Temple and Schur bounds for V₄ as a square

All 4 sites are V⁴⁺ (s = 1/2). H = Σ J Sᵢ·Sⱼ over 4 bonds (model values, cm⁻¹):
J = 40 on 1–2, 2–3
J = 35 on 1–4, 3–4
Bound E(S), the lowest energy of total spin S, and find the ground state's spin.

Bounds are rounded outwards (lower ones down, upper ones up), and the terms of Schur's sum are rounded up. Errors and differences come from the printed numbers.

With S(…) summing spins, H is H₀ = 35 S(1,3)·S(2,4) plus V = 5 S₁·S₂ + 5 S₂·S₃. If S(1,3) and S(2,4) have spins a and b, H₀ has Kambe's levels ε = −17.5 a(a+1) − 17.5 b(b+1) + 17.5 S(S+1). Piece by piece,
  5 S₂·S(1,3) ≥ −5×(1/2)×(1 + 1) = −5
So V ≥ −5.

By Weyl, a sector's nth level is at least its nth ε − 5; ρ is this bound for n = 2. Its first Kambe state has ⟨H⟩ = η ≥ E, where each bond of V adds J × projection factors × the dot product of the groups it joins. V's squared elements w to other states follow from 6j symbols, and only nonzero ones are listed. Temple gives E ≥ η − Σw/(ρ − η) if η < ρ. The Schur complement gives E ≥ L if L < ρ and Σ w/(ε − 5 − L) ≤ η − L.

S = 1, 3 multiplets: (a, b) = (1, 1) at ε = −35, (0, 1) at 0, (1, 0) at 0.
  η = −35 + 5×(1/2)×(1/2)×(−1) + 5×(1/2)×(1/2)×(−1) = −37.5, and ρ = −5.
  To (1, 0) at 0: w = (5 + 5)²×1/8 = 12.5
  Temple: E ≥ −37.5 − 12.5/32.5 ≥ −37.885.
  Schur: L = −37.881 works, as 12.5/32.881 ≤ 0.3802 ≤ 0.381.

S = 0, 2 multiplets: (a, b) = (1, 1) at ε = −70, (0, 0) at 0.
  η = −70 + 5×(1/2)×(1/2)×(−2) + 5×(1/2)×(1/2)×(−2) = −75, and ρ = −5.
  Every w vanishes, so E = η.

Diagonalization certifies −37.8305 ≤ E(1) ≤ −37.8304. Errors from that upper end, relative to η − E ≈ −37.5 + 37.8304 = 0.3304, with Schur and Ritz keeping the lowest Kambe states exactly:
  Weyl: ≥ −40 (657%)
  Temple: ≥ −37.885 (17%)
  1 state: ≥ −37.881 (15%), ≤ −37.5 (100%)
Second-order perturbation theory, −37.5 − 12.5/35 ≈ −37.857, is too low by 8.1% of η − E.

For other spins Weyl gives E(2) ≥ 30 from (1, 1). So S = 0 is lowest, by between −37.8305 + 75 = 37.1695 and −37.8304 + 75 = 37.1696 cm⁻¹.